Raising a lower bound one operator at a time: two C–H σ bonds and two unpaired electrons of triplet vinylcyclopropane with its C4–C5 bond stretched to 2.10 Å

Triplet vinylcyclopropane (C₅H₈, SMILES C=CC1CC1, with its heavy atoms numbered from the left), with its C4–C5 bond stretched from 1.49 to 2.10 Å. Bond lengths in Å: C2–H8 1.08; C5–H12 1.07. We keep 6 electrons in 6 atom-centred combinations of ROHF/6-31G orbitals of the triplet, and freeze the other 32. They are 1 = sp(C2→H8), 2 = s(H8), 3 = sp(C5→H12), 4 = s(H12), 5 = p(C1), 6 = pz(C2).

Let a_p and b_p remove an up and a down electron from orbital p, and E_pq = a_p†a_q + b_p†b_q. Then H = Σ h_pq E_pq + ½ Σ (pq|rs) (E_pq E_rs − δ_qr E_ps) is defined by these rounded integrals, with h_pq = h_qp and (pq|rs) = (qp|rs) = (rs|pq). Any others are set to zero. That can drop small repulsion integrals, apart from their mean field, which we add to h. With that and the rounding, this H is only a model of the active space. Energies are in millihartree.
h11 = −2196, h22 = −1825, h33 = −1734, h44 = −1564, h55 = −1453, h66 = −1916, h12 = −436, h14 = −3, h15 = −86, h16 = 18, h24 = −10, h25 = 18, h26 = 6, h34 = −461, h35 = −2, h36 = −11, h45 = 3, h46 = 2, h56 = 3
(11|11) = 819, (11|22) = 499, (11|33) = 204, (11|44) = 190, (11|55) = 301, (11|66) = 567, (22|22) = 814, (22|33) = 189, (22|44) = 197, (22|55) = 223, (22|66) = 357, (33|33) = 810, (33|44) = 501, (33|55) = 141, (33|66) = 207, (44|44) = 823, (44|55) = 127, (44|66) = 183, (55|55) = 555, (55|66) = 298, (66|66) = 524
(12|12) = 14, (15|15) = 2, (16|16) = 62, (26|26) = 5, (34|34) = 13
(11|14) = −2, (11|15) = −15, (11|24) = −2, (11|25) = 2, (11|34) = 2, (11|36) = 2, (22|12) = 21, (22|15) = −7, (22|23) = 3, (22|24) = −6, (22|25) = 3, (22|34) = 2, (22|36) = 2, (33|16) = −9, (33|23) = −2, (33|24) = −2, (33|25) = −2, (33|26) = −3, (33|34) = 3, (33|35) = −2, (33|36) = 6, (33|46) = 2, (33|56) = −3, (44|12) = 2, (44|14) = 2, (44|16) = −8, (44|24) = −6, (44|26) = −4, (44|34) = 21, (44|36) = 3, (55|12) = −5, (55|25) = 5, (66|12) = −10, (66|15) = −5, (66|36) = 2
(16|26) = 4

E₀ is the lowest energy of this finite-basis H for N↑ = 4 up and N↓ = 2 down electrons. Write u_p = a_p†a_p and d_p = b_p†b_p for the occupations. ⟨H⟩ is linear in the moments, the expectation values of normal-ordered products, which make up the reduced density matrices (RDMs). As H is real, we can take the state to be real, so that a product and its adjoint have the same moment. Minimizing ⟨H⟩ over all values of the moments that meet a chosen set of necessary conditions is a semidefinite program, and gives a lower bound (the variational 2-RDM method, or bootstrap).

The N-representability conditions that we impose are:
- Sum rules: ⟨(N↑ − 4)X⟩ = ⟨(N↓ − 2)X⟩ = 0, where X is 1, a_p†a_q or b_p†b_q.
- Box bounds: a product of occupations has a moment between 0 and 1, and any other moment is within ±0.5.
- ⟨A†A⟩ ≥ 0 for each single operator A that is a product of one or two creators or annihilators.
- The square O†O has ⟨O†O⟩ ≥ 0 for every real combination O of the operators in a chosen basis, so that their moment matrix ⟨A†B⟩ is positive semidefinite. It has a block for each way of changing N↑ and N↓: a†a (with b†b and 1), a†b, b†a, aa, ba, bb, a†a†, a†b†, b†b†, a, b, a† and b†. Complete blocks give the P (pair), Q (hole pair) and G (particle–hole) conditions.

This H is small enough to diagonalize, so we do that first. To make a trial state, we take the main kets of the exact lowest state, and optimize and round their amplitudes. This trial state, which we don't normalize, gives an upper bound. In its kets, pq creates the singlet pair a_p†b_q† + a_q†b_p†, pp creates a_p†b_p†, and a lone p creates a_p†.
ψ = 500|12 34 5 6⟩ + 487|12 33 5 6⟩ + 465|11 34 5 6⟩ + 448|11 33 5 6⟩ + 363|22 34 5 6⟩ + 360|12 44 5 6⟩ + 357|22 33 5 6⟩ + 338|11 44 5 6⟩ + 258|22 44 5 6⟩ − 81|11 34 2 6⟩ − 79|11 33 2 6⟩ − 65|34 55 1 6⟩ + 64|22 34 1 6⟩ − 64|34 55 2 6⟩ − 63|33 55 1 6⟩ − 63|33 55 2 6⟩ + 62|22 33 1 6⟩ − 59|11 44 2 6⟩ − 47|44 55 1 6⟩ + 46|22 44 1 6⟩ − 46|44 55 2 6⟩ − 21|34 56 1 2⟩ − 20|33 56 1 2⟩ − 15|16 34 2 5⟩ − 15|44 56 1 2⟩ − 14|16 33 2 5⟩ − 11|16 44 2 5⟩ − 9|13 44 5 6⟩ + 8|14 33 5 6⟩ − 8|23 44 5 6⟩ + 8|24 33 5 6⟩ − 6|13 22 5 6⟩ + 5|11 23 5 6⟩ + 5|11 24 5 6⟩ − 5|11 33 4 6⟩ − 5|14 22 5 6⟩ + 4|11 44 3 6⟩ − 4|12 33 4 6⟩ + 3|12 44 3 6⟩
Its energy is U ≈ −8027.928, and its correlation energy, counted from the determinant of its most occupied natural orbitals, is 29. The orbitals hold 1.10, 0.90, 1.12, 0.88, 1.00 and 1.00 electrons. By the gap we mean U minus the lower bound, and by a gain or loss a rise or fall of the lower bound. We also solve with complete blocks beforehand, and use that bound and E₀ to judge our progress and decide when to stop.

We start with the operators that act only within orbitals {1, 2, 3, 4} or {5, 6}:
Complete blocks: a, b, a†, b†
Block a†a: all but a1†a5, a1†a6, a2†a5, a2†a6, a3†a5, a3†a6, a4†a5, a4†a6, a5†a1, a5†a2, a5†a3, a5†a4, a6†a1, a6†a2, a6†a3, a6†a4, b1†b5, b1†b6, b2†b5, b2†b6, b3†b5, b3†b6, b4†b5, b4†b6, b5†b1, b5†b2, b5†b3, b5†b4, b6†b1, b6†b2, b6†b3 and b6†b4
Block a†b: all but a1†b5, a1†b6, a2†b5, a2†b6, a3†b5, a3†b6, a4†b5, a4†b6, a5†b1, a5†b2, a5†b3, a5†b4, a6†b1, a6†b2, a6†b3 and a6†b4
Block b†a: all but b1†a5, b1†a6, b2†a5, b2†a6, b3†a5, b3†a6, b4†a5, b4†a6, b5†a1, b5†a2, b5†a3, b5†a4, b6†a1, b6†a2, b6†a3 and b6†a4
Block aa: a2a1, a3a1, a4a1, a3a2, a4a2, a4a3, a6a5
Block ba: all but b5a1, b6a1, b5a2, b6a2, b5a3, b6a3, b5a4, b6a4, b1a5, b2a5, b3a5, b4a5, b1a6, b2a6, b3a6 and b4a6
Block bb: b2b1, b3b1, b4b1, b3b2, b4b2, b4b3, b6b5
Block a†a†: a1†a2†, a1†a3†, a1†a4†, a2†a3†, a2†a4†, a3†a4†, a5†a6†
Block a†b†: all but a1†b5†, a1†b6†, a2†b5†, a2†b6†, a3†b5†, a3†b6†, a4†b5†, a4†b6†, a5†b1†, a5†b2†, a5†b3†, a5†b4†, a6†b1†, a6†b2†, a6†b3† and a6†b4†
Block b†b†: b1†b2†, b1†b3†, b1†b4†, b2†b3†, b2†b4†, b3†b4†, b5†b6†
The bound is then −8270.2.

At each step we look for single operators or small groups that would rule out the current minimizer, and shortlist them, mainly by cheap estimates that use ψ. We try each candidate by solving again, and keep the one that raises the bound most per operator. Those that we show or work through are picked afterwards: the winner, and a sample that favours large gains and violations. Choices are made before rounding, and ties or very near ties are broken arbitrarily. Gains, losses and computed bounds follow from the rounded gaps, so a very small gain or loss shows as zero. Moments, matrix entries, weights and other diagnostics are each rounded from unrounded values, so they can disagree in the last digits, or show as zero when small. Numbers are computed in floating point unless they are called proved. Proved bounds are rounded outwards, and the windows between them come from the printed numbers, as do percentages. By the minimizer we mean the optimal moments, taken near their analytic centre if they aren't unique.

The dual solution is a certificate: it writes ⟨H⟩ as the bound plus nonnegative terms, such as weighted squares. A term's slack is its value in ψ, so the slacks add up to the gap and show where the bound, or ψ, falls short. In a tight certificate, an operator's square can therefore have a large weight only if the operator nearly annihilates ψ. A certificate's split into squares isn't unique, so squares that we quote in different places can come from different splits.

Step 1. The gap is 242.3. We try 32 candidates, and show 13.
(a) The minimizer has ⟨u5a1†a6⟩ = −0.5 (0.00 in ψ; coefficient 0 in ⟨H⟩), ⟨u1⟩ = 0.57, ⟨u5⟩ = 0.97, ⟨u6⟩ = 1.00, ⟨u1u5⟩ = 0.54, ⟨u5u6⟩ = 0.97 and ⟨a1†a6⟩ = 0. For O = a1†a5† − a5†a6†,
⟨O†O⟩ = [1 − ⟨u1⟩ − ⟨u5⟩ + ⟨u1u5⟩] + [1 − ⟨u5⟩ − ⟨u6⟩ + ⟨u5u6⟩] − 2[⟨a1†a6⟩ − ⟨u5a1†a6⟩] = 0.00 + 0.00 − 1.00 = −1.00, against less than 0.01 in ψ.
Adding a1†a5† would constrain ⟨u5a1†a6⟩ and ⟨u1a2†a5⟩, whose box-bound terms have slack 8 + 2 = 10. It gains 9.5.
(b) The minimizer has ⟨d6a1†a5⟩ = 0.5 (0.00 in ψ; coefficient −10 in ⟨H⟩, counting every term with this moment), ⟨d6⟩ = 0.00 and ⟨d6a5†a6⟩ = 0.00. For O = a1†a5 − a6†a5 − d6,
⟨O†O⟩ = [⟨u5⟩ − ⟨u1u5⟩] + [⟨u5⟩ − ⟨u5u6⟩] + ⟨d6⟩ + 2⟨u5a1†a6⟩ − 2⟨d6a1†a5⟩ + 2⟨d6a5†a6⟩ = 0.43 + 0.00 + 0.00 − 1.00 − 1.00 + 0.00 = −1.57, against 0.44 in ψ.
Adding a1†a5 would constrain ⟨d1a1†a5⟩, ⟨u5a1†a6⟩, ⟨d2a1†a5⟩, ⟨u2a1†a5⟩ and 3 more, whose box-bound terms have slack 14 + 8 + 7 + 6 + 11 = 46. It gains 44.9.
(c) The minimizer has ⟨u1a2†a6⟩ = −0.5 (0.00 in ψ; coefficient 0 in ⟨H⟩), ⟨u2a1†a6⟩ = −0.5 (0.00 in ψ; coefficient 0 in ⟨H⟩), ⟨u2⟩ = 0.46, ⟨u1u2⟩ = 0.03, ⟨u1u6⟩ = 0.57 and ⟨a1†a2⟩ = 0.48. For O = a6†a1 − 0.7 a2†a1 + 0.7 u2,
⟨O†O⟩ = [⟨u1⟩ − ⟨u1u6⟩] + 0.49[⟨u1⟩ − ⟨u1u2⟩] + 0.49⟨u2⟩ + 1.4⟨u1a2†a6⟩ + 1.4⟨u2a1†a6⟩ − 0.98⟨a1†a2⟩ = 0.00 + 0.26 + 0.23 − 0.70 − 0.70 − 0.47 = −1.38, against 0.02 in ψ.
Adding a6†a1 would constrain ⟨d3a1†a6⟩, ⟨d4a1†a6⟩, ⟨u2a1†a6⟩, ⟨u5a1†a6⟩ and 4 more, whose box-bound terms have slack 9 + 8 + 8 + 8 + 7 = 40. It gains 40.7.
Gains from other candidates: a1†a6 → 40.3; a2†a6 → 18.9; a5†a1 → 42.7; a6†a2 → 21.8; a6†a3 → 23.4; b1†b5 → 44.8; b1†b6 → 42.1; a6†b3 → 17.8; a6†b3† → 17.8; b1†b5† and b2†b5† → 11.9.
We keep a1†a5, which moves an electron from p(C1) to sp(C2→H8).

Step 2. The gap is 197.4. We try 31 candidates, and show 8.
Slack in each block or other part of the certificate, leaving out any that rounds to zero: box bounds 186, a†a 8, ba 1, b 2.
Terms with most slack, taking at most one from each block: 30(0.5 − ⟨u1b1†b5⟩) has 14; 18(0.5 − ⟨d3a1†a6⟩) has 9; 18(0.5 − ⟨u3b1†b6⟩) has 9.
(a) The minimizer has ⟨d5b1†b6⟩ = −0.5 (0.00 in ψ; coefficient 0 in ⟨H⟩), ⟨d6b1†b5⟩ = 0.5 (0.00 in ψ; coefficient −10 in ⟨H⟩), ⟨d5⟩ = 0.03, ⟨d6⟩ = 0.00, ⟨d1d5⟩ = 0.01, ⟨d5d6⟩ = 0 and ⟨b5†b6⟩ = 0.00. For O = b1†b5 − 0.7 b6†b5 − 0.7 d6,
⟨O†O⟩ = [⟨d5⟩ − ⟨d1d5⟩] + 0.49[⟨d5⟩ − ⟨d5d6⟩] + 0.49⟨d6⟩ + 1.4⟨d5b1†b6⟩ − 1.4⟨d6b1†b5⟩ + 0.98⟨b5†b6⟩ = 0.02 + 0.01 + 0.00 − 0.70 − 0.70 + 0.00 = −1.37, against 0.02 in ψ.
Adding b1†b5 would constrain ⟨u1b1†b5⟩, ⟨d5b1†b6⟩, ⟨d2b1†b5⟩, ⟨u2b1†b5⟩ and 3 more, whose box-bound terms have slack 14 + 8 + 7 + 6 + 11 = 46. It gains 45.2.
(b) The minimizer has ⟨d1⟩ = 0.54 and ⟨b1†b6⟩ = −0.02. For O = b5†b1 − b5†b6 − d6,
⟨O†O⟩ = [⟨d1⟩ − ⟨d1d5⟩] + [⟨d6⟩ − ⟨d5d6⟩] + ⟨d6⟩ − 2[⟨b1†b6⟩ − ⟨d5b1†b6⟩] − 2⟨d6b1†b5⟩ = 0.53 + 0.00 + 0.00 − 0.96 − 1.00 = −1.43, against 0.54 in ψ.
Adding b5†b1 would constrain ⟨u1b1†b5⟩, ⟨d5b1†b6⟩, ⟨d2b1†b5⟩, ⟨u2b1†b5⟩ and 3 more, whose box-bound terms have slack 14 + 8 + 7 + 6 + 11 = 46. It gains 47.9.
Gains from other candidates: a1†a6 → 28.5; b1†b6 → 42.1; b1†b6, b2†b6 and b6†b1 → 53.4; b6†b1 → 39.0; a6†b3 → 17.8; b6†a3 → 13.0.
We keep b5†b1, which moves an electron from sp(C2→H8) to p(C1). To see why d5 and b5†b1 go together, note that d5|34 55 2 6⟩ = −b5†b1|12 34 5 6⟩. These kets have amplitudes −64 and 500 in ψ, so they cancel in d5 − 0.13 b5†b1. Its square averages to 0.00015 in ψ, against 0.010 for d5 alone. The new certificate has b5†b1 in the square of d5 − 0.2 b5†b1 + 0.19 d1 + 0.15 u1 + …, with weight 336.

Step 3. The gap is 149.5. We try 31 candidates, and show 11.
(a) The minimizer has ⟨u4b1†b6⟩ = 0.5 (0.00 in ψ; coefficient −16 in ⟨H⟩), ⟨d2b1†b6⟩ = −0.5 (0.00 in ψ; coefficient 0 in ⟨H⟩), ⟨u4⟩ = 0.44, ⟨d2⟩ = 0.44, ⟨d6⟩ = 0.00, ⟨u4d2⟩ = 0.20 and ⟨d1d6⟩ = 0.00. For O = b1†b6 − 0.6 u4 + 0.6 d2,
⟨O†O⟩ = [⟨d6⟩ − ⟨d1d6⟩] + 0.36⟨u4⟩ + 0.36⟨d2⟩ − 1.2⟨u4b1†b6⟩ + 1.2⟨d2b1†b6⟩ − 0.72⟨u4d2⟩ = 0.00 + 0.16 + 0.16 − 0.60 − 0.60 − 0.14 = −1.02, against 0.18 in ψ.
Adding b1†b6 would constrain ⟨u3b1†b6⟩, ⟨u4b1†b6⟩, ⟨d2b1†b6⟩, ⟨d1b2†b6⟩ and ⟨d3b1†b6⟩, whose box-bound terms have slack 9 + 8 + 8 + 3 + 1 = 29. It gains 30.0.
(b) The minimizer has ⟨d3a3†a6⟩ = −0.5 (0.00 in ψ; coefficient 12 in ⟨H⟩), ⟨d3a4†a6⟩ = −0.5 (0.00 in ψ; coefficient 4 in ⟨H⟩), ⟨d3⟩ = 0.56, ⟨u3d3⟩ = 0.27, ⟨u4d3⟩ = 0.29, ⟨u6d3⟩ = 0.56 and ⟨d3a3†a4⟩ = 0.28. For O = a6†b3 − 0.7 a3†b3 − 0.7 a4†b3,
⟨O†O⟩ = [⟨d3⟩ − ⟨u6d3⟩] + 0.49[⟨d3⟩ − ⟨u3d3⟩] + 0.49[⟨d3⟩ − ⟨u4d3⟩] + 1.4⟨d3a3†a6⟩ + 1.4⟨d3a4†a6⟩ − 0.98⟨d3a3†a4⟩ = 0.00 + 0.14 + 0.13 − 0.70 − 0.70 − 0.27 = −1.40, against less than 0.01 in ψ.
Adding a6†b3 would constrain ⟨d3a1†a6⟩, ⟨d3a3†a6⟩, ⟨d3a2†a6⟩ and ⟨d3a4†a6⟩, whose box-bound terms have slack 9 + 4 + 3 + 2 = 18. It gains 17.8.
Gains from other candidates: a1†a6 → 28.5; a6†a1 → 29.0; a6†a2 → 21.8; a6†a2, b2†b6 and b6†b2 → 44.8; a6†a3 → 16.0; b6†b1 → 29.5; a6a1 and a6a2 → 10.2; a3†b6† → 14.7; a6†b3† → 17.6.
We keep b1†b6, which moves an electron from pz(C2) to sp(C2→H8). The new certificate has b1†b6 in the square of b1†b6 − 0.3 u3 − 0.27 u4 + 0.56 + …, with weight 30, and its cross terms with b1†b6 supply all of the coefficient −18 of ⟨u3b1†b6⟩ in ⟨H⟩.

Step 4. The gap is 119.5. We try 29 candidates.
The off-diagonal moments that lower the minimizer's energy most, relative to ψ, are ⟨u3a1†a6⟩ = 0.5 (0.00 in ψ; coefficient −18 in ⟨H⟩), ⟨d3a1†a6⟩ = 0.5 (0.00 in ψ; coefficient −18 in ⟨H⟩) and ⟨d4a1†a6⟩ = 0.5 (0.00 in ψ; coefficient −16 in ⟨H⟩).
As a check, we then solve for each operator not yet in block a†a, with these gains: a1†a6 → 28.7; a2†a5 → 17.6; a2†a6 → 20.4; a3†a5 → 5.5; a3†a6 → 13.3; a4†a5 → 0.1; a4†a6 → 6.4; a5†a1 → 4.2; a5†a2 → 18.1; a5†a3 → 6.0; a5†a4 → 0.4; a6†a1 → 29.1; a6†a2 → 21.9; a6†a3 → 16.0; a6†a4 → 8.9; b1†b5 → 5.4; b2†b5 → 16.5; b2†b6 → 11.1; b3†b5 → 5.7; b3†b6 → 11.9; b4†b5 → 0.0; b4†b6 → 5.9; b5†b2 → 16.6; b5†b3 → 5.0; b5†b4 → 0.0; b6†b1 → 0.1; b6†b2 → 10.3; b6†b3 → 10.2; b6†b4 → 5.4.
And for each not yet in block a†b: a1†b5 → 3.0; a1†b6 → 0.0; a2†b5 → 7.5; a2†b6 → 1.2; a3†b5 → 7.5; a3†b6 → 8.4; a4†b5 → 1.9; a4†b6 → 5.0; a5†b1 → 4.3; a5†b2 → 8.0; a5†b3 → 7.0; a5†b4 → 1.2; a6†b1 → 0.2; a6†b2 → 1.7; a6†b3 → 17.9; a6†b4 → 13.0.
The best of these is also the best of our candidates. We keep a6†a1, which moves an electron from sp(C2→H8) to pz(C2).

Step 5. The gap is 90.4. We try 32 candidates, and show 11.
Slack by part: box bounds 82, a†a 8.
Terms with most slack: the square of u5 − 0.54 d5 − 0.38 u1 − 1.1 + … with weight 198 has 5; 10(0.5 + ⟨d5a2†a5⟩) has 5.
(a) The minimizer has ⟨u5b2†b5⟩ = −0.5 (0.07 in ψ; coefficient 10 in ⟨H⟩), ⟨u6b2†b5⟩ = 0.5 (0.07 in ψ; coefficient 0 in ⟨H⟩), ⟨u5⟩ = 0.98, ⟨u6⟩ = 1.00, ⟨d5⟩ = 0.02, ⟨u5u6⟩ = 0.97 and ⟨d2d5⟩ = 0.00. For O = b2†b5 + 0.7 u5 − 0.7 u6,
⟨O†O⟩ = [⟨d5⟩ − ⟨d2d5⟩] + 0.49⟨u5⟩ + 0.49⟨u6⟩ + 1.4⟨u5b2†b5⟩ − 1.4⟨u6b2†b5⟩ − 0.98⟨u5u6⟩ = 0.02 + 0.48 + 0.49 − 0.70 − 0.70 − 0.95 = −1.36, against 0.02 in ψ.
Adding b2†b5 would constrain ⟨u3b2†b5⟩, ⟨u5b2†b5⟩, ⟨d5b2†b6⟩, ⟨u4b2†b5⟩ and 3 more, whose box-bound terms have slack 4 + 3 + 3 + 2 + 5 = 17. It gains 16.5.
(b) The minimizer has ⟨u5a2†a6⟩ = −0.5 (0.00 in ψ; coefficient 0 in ⟨H⟩), ⟨d5a2†a5⟩ = −0.5 (0.00 in ψ; coefficient 10 in ⟨H⟩), ⟨u2⟩ = 0.46, ⟨u2u5⟩ = 0.44, ⟨a2†a6⟩ = 0.01 and ⟨d5a5†a6⟩ = 0.00. For O = a5†a2 − 0.7 a5†a6 + 0.7 d5,
⟨O†O⟩ = [⟨u2⟩ − ⟨u2u5⟩] + 0.49[⟨u6⟩ − ⟨u5u6⟩] + 0.49⟨d5⟩ − 1.4[⟨a2†a6⟩ − ⟨u5a2†a6⟩] + 1.4⟨d5a2†a5⟩ − 0.98⟨d5a5†a6⟩ = 0.02 + 0.01 + 0.01 − 0.71 − 0.70 + 0.00 = −1.37, against 0.02 in ψ.
Adding a5†a2 would constrain ⟨d5a2†a5⟩, ⟨u5a2†a6⟩, ⟨d2a2†a5⟩, ⟨u3a2†a5⟩ and 2 more, whose box-bound terms have slack 5 + 3 + 3 + 2 + 4 = 17. It gains 18.1.
(c) The minimizer has ⟨d3a4†a6⟩ = −0.5 (0.00 in ψ; coefficient 4 in ⟨H⟩), ⟨d3⟩ = 0.56, ⟨u4d3⟩ = 0.29 and ⟨u6d3⟩ = 0.56. For O = a6†b3 − 0.8 a4†b3,
⟨O†O⟩ = [⟨d3⟩ − ⟨u6d3⟩] + 0.64[⟨d3⟩ − ⟨u4d3⟩] + 1.6⟨d3a4†a6⟩ = 0.00 + 0.17 − 0.80 = −0.63, against 0.18 in ψ.
Adding a6†b3 would constrain ⟨d3a3†a6⟩, ⟨d3a2†a6⟩ and ⟨d3a4†a6⟩, whose box-bound terms have slack 4 + 3 + 2 = 9. It gains 8.9.
Gains from other candidates: a2†a5 → 17.5; a6†a3 → 11.9; b2†b6, b3†b6 and b6†b3 → 23.0; b5†b2 → 16.6; a6a3 and a6a4 → 5.4; b5a3 → 7.4; b5b2 → 3.0; a6†b3† → 8.9.
We keep a5†a2, which moves an electron from s(H8) to p(C1).

Step 6. The gap is 72.3. We try 31 candidates, and show 9.
(a) The minimizer has ⟨u5b2†b5⟩ = −0.5 (0.07 in ψ; coefficient 10 in ⟨H⟩), ⟨u6b2†b5⟩ = 0.5 (0.07 in ψ; coefficient 0 in ⟨H⟩), ⟨u5⟩ = 0.97, ⟨u6⟩ = 1.00, ⟨d2⟩ = 0.44, ⟨u5u6⟩ = 0.97 and ⟨d2d5⟩ = 0.00. For O = u5 + b5†b2 − 0.9 u6,
⟨O†O⟩ = ⟨u5⟩ + [⟨d2⟩ − ⟨d2d5⟩] + 0.81⟨u6⟩ + 2⟨u5b2†b5⟩ − 1.8⟨u5u6⟩ − 1.8⟨u6b2†b5⟩ = 0.97 + 0.44 + 0.81 − 1.00 − 1.75 − 0.90 = −1.43, against 0.48 in ψ.
Adding b5†b2 would constrain ⟨u3b2†b5⟩, ⟨u5b2†b5⟩, ⟨d5b2†b6⟩, ⟨u4b2†b5⟩ and 3 more, whose box-bound terms have slack 4 + 3 + 3 + 2 + 5 = 17. It gains 16.9.
(b) The minimizer has ⟨d5a3†a6⟩ = 0.5 (0.00 in ψ; coefficient 0 in ⟨H⟩), ⟨u3d5⟩ = 0.01 and ⟨u6d5⟩ = 0.02. For O = b5a3 − b5a6,
⟨O†O⟩ = ⟨u3d5⟩ + ⟨u6d5⟩ − 2⟨d5a3†a6⟩ = 0.01 + 0.02 − 1.00 = −0.97, against 0.02 in ψ.
Adding b5a3 would constrain ⟨u3b2†b5⟩, ⟨u3b3†b5⟩ and ⟨d5a3†a6⟩, whose box-bound terms have slack 4 + 2 + 2 = 8. It gains 7.4.
(c) The minimizer has ⟨u3a2†a6⟩ = −0.49 (0.00 in ψ; coefficient −6 in ⟨H⟩), ⟨u2⟩ = 0.46, ⟨d5⟩ = 0.03, ⟨u2u3⟩ = 0.26, ⟨u3u6⟩ = 0.56, ⟨a2†a6⟩ = 0.00 and ⟨d5a2†a3⟩ = 0.00. For O = a3†a6 − d5 − 0.7 a3†a2,
⟨O†O⟩ = [⟨u6⟩ − ⟨u3u6⟩] + ⟨d5⟩ + 0.49[⟨u2⟩ − ⟨u2u3⟩] − 2⟨d5a3†a6⟩ − 1.4[⟨a2†a6⟩ − ⟨u3a2†a6⟩] + 1.4⟨d5a2†a3⟩ = 0.44 + 0.03 + 0.10 − 1.00 − 0.69 + 0.00 = −1.12, against 0.54 in ψ.
Adding a3†a6 would constrain ⟨d3a3†a6⟩, ⟨u3a4†a6⟩, ⟨u5a3†a6⟩, ⟨d5a3†a6⟩ and 2 more, whose box-bound terms have slack 4 + 2 + 2 + 2 + 2 = 12. It gains 11.7.
Gains from other candidates: a6†a3 → 12.9; b2†b5 → 16.6; b6†b4 → 5.4; a6†b3 → 8.9; b6†a3 → 7.0; a6†b3† → 8.9.
We keep b5†b2, which moves an electron from s(H8) to p(C1). The operator b5†b2 − 0.9 b5†b1 takes an electron from the antibonding combination of s(H8) and sp(C2→H8), φ2 − 0.9φ1 (where φ_p is orbital p), which holds only 0.008 down electrons. So its square averages to only 0.014 in ψ, against 0.45 for b5†b2 alone. The new certificate has b5†b2 in the square of d5 + 0.78 d2 − 0.62 b5†b1 + 0.54 b5†b2 + 0.18 u5 + …, with weight 50, and its cross terms with b5†b2 supply all of the coefficient 10 of ⟨u5b2†b5⟩ in ⟨H⟩.

In tables, O combines the new operators, and perhaps some already in the basis, so that its square has a negative average at the minimizer.

Step 7. The gap is 55.4. We try 27 candidates, and show 9.
Slack by part: box bounds 48, a†a 7.
Terms with most slack: the square of u5 − 0.68 u1 − 0.49 d5 − 1 + … with weight 169 has 4.3; 8.0(0.5 − ⟨d4a2†a6⟩) has 4.0.
Off the diagonal, the energy is lowered most by ⟨u3b3†b6⟩ = −0.5 (0.00 in ψ; coefficient 12 in ⟨H⟩), ⟨d3a3†a6⟩ = −0.5 (0.00 in ψ; coefficient 12 in ⟨H⟩) and ⟨b1†b5⟩ = 0.107 (0.074 in ψ; coefficient −172 in ⟨H⟩).
add | O | ⟨O†O⟩ | in ψ | gain
a3†a6 | a3†a6 − 0.7 u5 + 0.7 d3 + 0.7 d4 | −1.6 | 0.44 | 11.7
b3†b6 | b3†b6 − 0.7 d5 − 0.6 b3†b2 | −1.2 | 0.08 | 12.9
a6†a3 | a6†a3 − 0.7 a4†a3 + 0.7 u4 | −1.4 | 0.01 | 12.9
a6†a4 | a6†a4 + 0.7 u3 − 0.7 a3†a4 | −1.4 | 0.01 | 5.9
b6†b3 | d4 − 0.9 b4†b3 + 0.9 b6†b3 | −1.2 | 0.47 | 11.2
a3†b6 | a3†b6 + 0.6 a3†b2 − 0.6 a3†b4 | −1.1 | 0.12 | 8.5
b6†a3 | b3†a3 + b4†a3 − b6†a3 | −1.4 | 0.56 | 7.1
a5†b3† | a5†b3† − a5†b6† | −1.0 | 0.02 | 3.8
a6†b3† | a6†b3† + 0.8 a3†b3† + 0.6 a4†b3† | −1.4 | <0.01 | 9.0
We keep b3†b6, which moves an electron from pz(C2) to sp(C5→H12).

Step 8. The gap is 42.5. We try 29 candidates.
As a check, we then solve for each operator not yet in block a†a, with these gains: a1†a6 → 0.1; a2†a5 → 2.6; a2†a6 → 7.7; a3†a5 → 3.6; a3†a6 → 11.7; a4†a5 → 0.3; a4†a6 → 5.0; a5†a1 → 2.6; a5†a3 → 4.0; a5†a4 → 0.2; a6†a2 → 8.1; a6†a3 → 12.9; a6†a4 → 5.9; b1†b5 → 4.8; b2†b5 → 4.5; b2†b6 → 7.2; b3†b5 → 2.1; b4†b5 → 0.2; b4†b6 → 2.1; b5†b3 → 1.5; b5†b4 → 0.1; b6†b1 → 0.1; b6†b2 → 7.0; b6†b3 → 0.1; b6†b4 → 1.9.
And for each not yet in block a†b: a1†b5 → 1.5; a1†b6 → 0.1; a2†b5 → 0.2; a2†b6 → 0.0; a3†b5 → 3.9; a3†b6 → 5.0; a4†b5 → 0.1; a4†b6 → 4.1; a5†b1 → 3.2; a5†b2 → 3.0; a5†b3 → 1.9; a5†b4 → 0.1; a6†b1 → 0.1; a6†b2 → 0.1; a6†b3 → 9.0; a6†b4 → 4.9.
The best of these is also the best of our candidates. We keep a6†a3, which moves an electron from sp(C5→H12) to pz(C2). The new certificate has a6†a3 in the square of a6†a3 + 0.29 u3 + 0.13 d3 − 0.37 + …, with weight 30, and its cross terms with a6†a3 supply 8.0 of the coefficient 12 of ⟨d3a3†a6⟩ in ⟨H⟩.

Step 9. The gap is 29.57. We try 28 candidates, and show 8.
Slack by part: box bounds 22.0, a†a 6.6, a†b 0.1, ba 0.2, a†b† 0.1, a 0.2, b 0.2, a† 0.2.
Terms with most slack: the square of u5 − 0.71 u1 − 0.53 d5 − 0.92 + … with weight 163 has 4.3; 8.0(0.5 − ⟨d4a2†a6⟩) has 4.0.
Off the diagonal, the energy is lowered most by ⟨b1†b5⟩ = 0.107 (0.074 in ψ; coefficient −172 in ⟨H⟩), ⟨d4a2†a6⟩ = 0.5 (0.00 in ψ; coefficient −8 in ⟨H⟩), ⟨u4b2†b6⟩ = 0.5 (0.00 in ψ; coefficient −8 in ⟨H⟩) and ⟨d3a2†a6⟩ = 0.5 (0.00 in ψ; coefficient −6 in ⟨H⟩).
add | O | ⟨O†O⟩ | in ψ | gain
a6†a2 | a6†a2 − 0.5 d3 − 0.5 d4 | −0.75 | 0.25 | 7.08
b2†b6 | b2†b6 − 0.5 u3 − 0.5 u4 | −0.75 | 0.25 | 7.18
a3†b5 | a3†b5 + 0.8 a3†b3 | −0.67 | 0.19 | 1.90
a3†b6 | a3†b6 + 0.8 a3†b2 | −0.70 | 0.13 | 4.98
b3†a6 | b3†a6 − 0.9 b3†a4 + 0.8 b3†a2 | −1.0 | 0.68 | 4.20
b3a6 | b3a6 − 0.9 b3a2 + 0.8 b3a4 | −0.75 | 0.94 | 4.27
a3†b6† | a3†b6† − 0.8 a3†b2† + 0.7 a3†b4† | −0.78 | 0.74 | 4.29
a6†b3† | a6†b3† − 0.8 a2†b3† | −0.65 | 0.16 | 4.90
We keep b2†b6, which moves an electron from pz(C2) to s(H8).

Step 10. The gap is 22.39. We try 28 candidates.
As a check, we then solve for each operator not yet in block a†a, with these gains: a1†a6 → 0.11; a2†a5 → 2.62; a2†a6 → 6.89; a3†a5 → 1.69; a3†a6 → 0.14; a4†a5 → 0.32; a4†a6 → 1.93; a5†a1 → 2.59; a5†a3 → 1.99; a5†a4 → 0.23; a6†a2 → 7.10; a6†a4 → 2.10; b1†b5 → 4.78; b2†b5 → 4.46; b3†b5 → 2.06; b4†b5 → 0.12; b4†b6 → 1.94; b5†b3 → 1.48; b5†b4 → 0.04; b6†b1 → 0.04; b6†b2 → 0.03; b6†b3 → 0.07; b6†b4 → 1.87.
And for each not yet in block a†b: a1†b5 → 1.41; a1†b6 → 0.04; a2†b5 → 0.17; a2†b6 → 0.01; a3†b5 → 1.87; a3†b6 → 1.94; a4†b5 → 0.07; a4†b6 → 0.03; a5†b1 → 3.18; a5†b2 → 2.98; a5†b3 → 1.85; a5†b4 → 0.02; a6†b1 → 0.03; a6†b2 → 0.05; a6†b3 → 4.95; a6†b4 → 4.00.
The best of these is also the best of our candidates. We keep a6†a2, which moves an electron from s(H8) to pz(C2). The new certificate has a6†a2 in the square of a6†a2 − 0.93 a5†a2 − 0.41 d4 + 0.59 + …, with weight 10, and its cross terms with a6†a2 supply all of the coefficient −8 of ⟨d4a2†a6⟩ in ⟨H⟩.

Step 11. The gap is 15.29. We try 30 candidates, and show 9.
Slack by part: box bounds 8.0, a†a 6.5, a†b 0.1, ba 0.1, a†b† 0.1, a 0.2, b 0.1, a† 0.2.
Terms with most slack: the square of u5 − 0.7 u1 − 0.52 d5 − 0.92 + … with weight 166 has 4.2; 4.0(0.5 − ⟨u3b3†b5⟩) has 2.0.
(a) The minimizer has ⟨d3a4†a6⟩ = −0.5 (0.00 in ψ; coefficient 4 in ⟨H⟩), ⟨u4⟩ = 0.44, ⟨u6⟩ = 1.00, ⟨d3⟩ = 0.56, ⟨u4d3⟩ = 0.29, ⟨u6d3⟩ = 0.56 and ⟨a4†a6⟩ = −0.02. For O = a6†b3† + 0.7 a4†b3†,
⟨O†O⟩ = [1 − ⟨u6⟩ − ⟨d3⟩ + ⟨u6d3⟩] + 0.49[1 − ⟨u4⟩ − ⟨d3⟩ + ⟨u4d3⟩] + 1.4[⟨d3a4†a6⟩ − ⟨a4†a6⟩] = 0.00 + 0.14 − 0.67 = −0.53, against 0.14 in ψ.
Adding a6†b3† would constrain ⟨d3a4†a6⟩, whose box-bound term has slack 2.0. It gains 1.99.
(b) The minimizer has ⟨u3b4†b6⟩ = −0.5 (0.00 in ψ; coefficient 4 in ⟨H⟩), ⟨d4⟩ = 0.44, ⟨d6⟩ = 0.00, ⟨u3d4⟩ = 0.29, ⟨u3d6⟩ = 0.00 and ⟨b4†b6⟩ = −0.01. For O = a3†b6 − 0.9 a3†b4,
⟨O†O⟩ = [⟨d6⟩ − ⟨u3d6⟩] + 0.81[⟨d4⟩ − ⟨u3d4⟩] − 1.8[⟨b4†b6⟩ − ⟨u3b4†b6⟩] = 0.00 + 0.12 − 0.88 = −0.76, against 0.12 in ψ.
Adding a3†b6 would constrain ⟨u3b4†b6⟩, whose box-bound term has slack 2.0. It gains 1.94.
(c) The minimizer has ⟨a3†b1†b5a4⟩ = 0.107 (0.04 in ψ; coefficient 0 in ⟨H⟩), ⟨u4b1†b5⟩ = 0.006 (0.032 in ψ; coefficient 0 in ⟨H⟩), ⟨u3⟩ = 0.56, ⟨d5⟩ = 0.03, ⟨u3u4⟩ = 0.00, ⟨d1d5⟩ = 0.00 and ⟨a3†a4⟩ = 0.488. For O = b1†b5 − 0.8 a4†a3 + 0.8 u4,
⟨O†O⟩ = [⟨d5⟩ − ⟨d1d5⟩] + 0.64[⟨u3⟩ − ⟨u3u4⟩] + 0.64⟨u4⟩ − 1.6⟨a3†b1†b5a4⟩ + 1.6⟨u4b1†b5⟩ − 1.28⟨a3†a4⟩ = 0.030 + 0.358 + 0.282 − 0.171 + 0.010 − 0.625 = −0.116, against 0.019 in ψ.
Adding b1†b5 gains 4.72.
Gains from other candidates: a2†a5 → 2.56; b3†b5 → 2.04; a5a1 and a5a2 → 0.24; b6a3 → 1.93; b3a6 → 2.05; a3†b5† → 0.94.
We keep b1†b5, which moves an electron from p(C1) to sp(C2→H8).

Step 12. The gap is 10.57. We try 30 candidates, and show 10.
Terms with most slack: 4.0(0.5 − ⟨u3b3†b5⟩) has 2.0; 4.0(0.5 + ⟨u3b4†b6⟩) has 2.0; 4.0(0.5 + ⟨d3a4†a6⟩) has 2.0.
(a) The minimizer has ⟨u3b4†b6⟩ = −0.5 (0.00 in ψ; coefficient 4 in ⟨H⟩). For A = a3†b4†, B = a3†b6† and C = a4†b4†,
⟨A†A⟩ = 1 − ⟨u3⟩ − ⟨d4⟩ + ⟨u3d4⟩ = 0.29
⟨A†B⟩ = −⟨b4†b6⟩ + ⟨u3b4†b6⟩ = −0.48, ⟨B†B⟩ = 1 − ⟨u3⟩ − ⟨d6⟩ + ⟨u3d6⟩ = 0.44
⟨A†C⟩ = −⟨a3†a4⟩ + ⟨d4a3†a4⟩ = −0.28, ⟨B†C⟩ = ⟨a3†b6†b4a4⟩ = 0, ⟨C†C⟩ = 1 − ⟨u4⟩ − ⟨d4⟩ + ⟨u4d4⟩ = 0.27
So O = A + 0.7B + 0.6C has ⟨O†O⟩ = −0.41, against 0.26 in ψ.
Adding a3†b6† would constrain ⟨u3b4†b6⟩, whose box-bound term has slack 2.0. It gains 1.88.
(b) The minimizer has ⟨d3a4†a6⟩ = −0.5 (0.00 in ψ; coefficient 4 in ⟨H⟩), ⟨u4⟩ = 0.44, ⟨u6⟩ = 1.00, ⟨d3⟩ = 0.56, ⟨u4d3⟩ = 0.29, ⟨u6d3⟩ = 0.56 and ⟨a4†a6⟩ = −0.03. For O = a6†b3† + 0.7 a4†b3†,
⟨O†O⟩ = [1 − ⟨u6⟩ − ⟨d3⟩ + ⟨u6d3⟩] + 0.49[1 − ⟨u4⟩ − ⟨d3⟩ + ⟨u4d3⟩] + 1.4[⟨d3a4†a6⟩ − ⟨a4†a6⟩] = 0.00 + 0.14 − 0.66 = −0.52, against 0.14 in ψ.
Adding a6†b3† would constrain ⟨d3a4†a6⟩, whose box-bound term has slack 2.0. It gains 1.95.
(c) The minimizer has ⟨u3d4⟩ = 0.29, ⟨a3†b4†b3a4⟩ = 0.29 and ⟨a3†b4†b3a6⟩ = 0.02. For O = b3a4 + 0.7 b3a6 − 0.6 b4a3,
⟨O†O⟩ = ⟨u4d3⟩ + 0.49⟨u6d3⟩ + 0.36⟨u3d4⟩ + 1.4⟨d3a4†a6⟩ − 1.2⟨a3†b4†b3a4⟩ − 0.84⟨a3†b4†b3a6⟩ = 0.29 + 0.27 + 0.10 − 0.70 − 0.35 − 0.02 = −0.41, against 0.32 in ψ.
Adding b3a6 would constrain ⟨d3a4†a6⟩, whose box-bound term has slack 2.0. It gains 2.05.
Gains from other candidates: a5†a3 → 1.96; a6†a4 → 1.99; b4†b6 → 1.93; a3†b6 → 1.93; b3†a6 → 1.72; b6†a3 → 1.88; b5a3 → 1.94.
We keep b3a6, which takes a pair from sp(C5→H12) and pz(C2).

Steps 13 to 20, showing only what we keep:
step | gap | add | O | ⟨O†O⟩ | in ψ | gain
13 | 8.52 | a3†b6† | a3†b4† + 0.7 a3†b6† + 0.6 a4†b4† | −0.43 | 0.26 | 2.04
14 | 6.48 | b3†b5 | b3†b5 − 0.6 u3 | −0.39 | 0.21 | 2.02
15 | 4.46 | a5†a3 | a5†a3 − 0.6 d3 | −0.39 | 0.21 | 1.99
16 | 2.469 | a5†a1 | a5†a1 − 0.9 d5 − 0.2 a2†a1 | −0.062 | 0.0090 | 1.803
17 | 0.666 | b2†b5 | b2†b5 − 0.7 u3 + 0.7 a3†a4 | −0.10 | 0.014 | 0.189
18 | 0.477 | b4†b6 | b4†b6 + 0.6 u3 − 0.6 a3†a4 | −0.025 | 0.0091 | 0.100
19 | 0.377 | a2†a6 | a5†a6 + 0.8 b2†b6 + 0.7 b1†b6 − 0.2 a2†a6 | −0.010 | 0.0004 | 0.046
20 | 0.331 | a1†a6 | a1†a6 + b3†b4 + 0.9 a2†a6 − 0.9 d3 | −0.038 | 0.028 | 0.088

With 20 operators added, the bound is −8028.171 and the gap is 0.243. We stop here, because little is left to gain in this way.

If a square averages to −v at the minimizer, forcing it up to zero should raise the bound by about kv²/2, where k is its stiffness. A new operator often gains more than that, since it allows other squares too. One extra solve gives the stiffness of every square: 1/k = gᵀ(∇²Φ)⁻¹g, where g is the gradient of that average with respect to the independent moments, and Φ = −μ Σ log det is the interior-point solver's barrier, summed over the blocks and scalar inequalities, at the central path's point with μ = gap/200. These estimates can be a poor guide, so we leave them out at steps where box bounds account for much of the gap.

To judge what completing one block would gain, we can add up kv²/2 over the negative eigenvectors that it would have at the last minimizer:
block | lowest eigenvalue | Σ kv²/2 | gain
a†a | −0.022 | <0.001 | 0.153
a†b | −0.020 | <0.001 | 0.130
b†a | −0.018 | <0.001 | 0.010
aa | −0.00042 | 0.001 | 0.009
ba | −0.0071 | <0.001 | 0.052
bb | −0.0013 | 0.019 | 0.051
a†a† | −0.0062 | 0.035 | 0.064
a†b† | −0.022 | <0.001 | 0.096
b†b† | −0.00011 | 0.002 | 0.003
Completing every block, which gives all of P, Q and G, would leave a gap of 0.058. Adding the T1 and T2 conditions as well, ⟨O†O + OO†⟩ ≥ 0 for every cubic O, would leave 0.048.

The sum-of-squares certificate for the conditions that we chose, rounded to rational numbers and verified in exact arithmetic, proves E₀ ≥ −8028.172. These are some of its main squares:
weight | operator | slack
602 | d3 + 0.66 u3 + 0.34 d4 − 1.21 + … | 0.009
494 | d2 + 0.93 u2 + 0.59 a1†a2 − 1.53 + … | 0.019
428 | a2†b1 − 0.9 a2†b2 − 0.66 a1†b2 + 0.52 a1†b1 + … | 0.002
374 | u4 + 0.85 d4 + 0.62 a3†a4 − 0.82 + … | 0.007
242 | a4†b3† + 0.63 a4†b4† + 0.53 a3†b3† + 0.03 a2†b2† + … | 0.013
193 | b1†b2 − 0.81 a1†a2 − 0.71 d1 + 0.72 + … | 0.011
The operator a2†b1 + 1.1 a1†b1 puts an electron into the bonding combination of s(H8) and sp(C2→H8), φ2 + 1.1φ1, which already holds 0.99 up electrons. So its square averages to only 0.0058 in ψ, against 0.25 for a2†b1 alone.
The operator a4†b3† + 0.9 a4†b4† puts an electron into the bonding combination of sp(C5→H12) and s(H12), φ3 + 0.9φ4, which already holds 0.99 down electrons. So its square averages to only 0.0045 in ψ, against 0.29 for a4†b3† alone.
The operator b1†b2 − 0.9 d1 takes an electron from the antibonding combination of s(H8) and sp(C2→H8), φ2 − 0.9φ1, which holds only 0.008 down electrons. So its square averages to only 0.014 in ψ, against 0.45 for b1†b2 alone.

With the trial state, we have proved −8028.172 ≤ E₀ ≤ −8027.928, a window of 0.244, or 0.84% of ψ's correlation energy. Our earlier diagonalization gave E₀ ≈ −8027.976, so the lower bound is off by 0.196 and the upper by 0.048.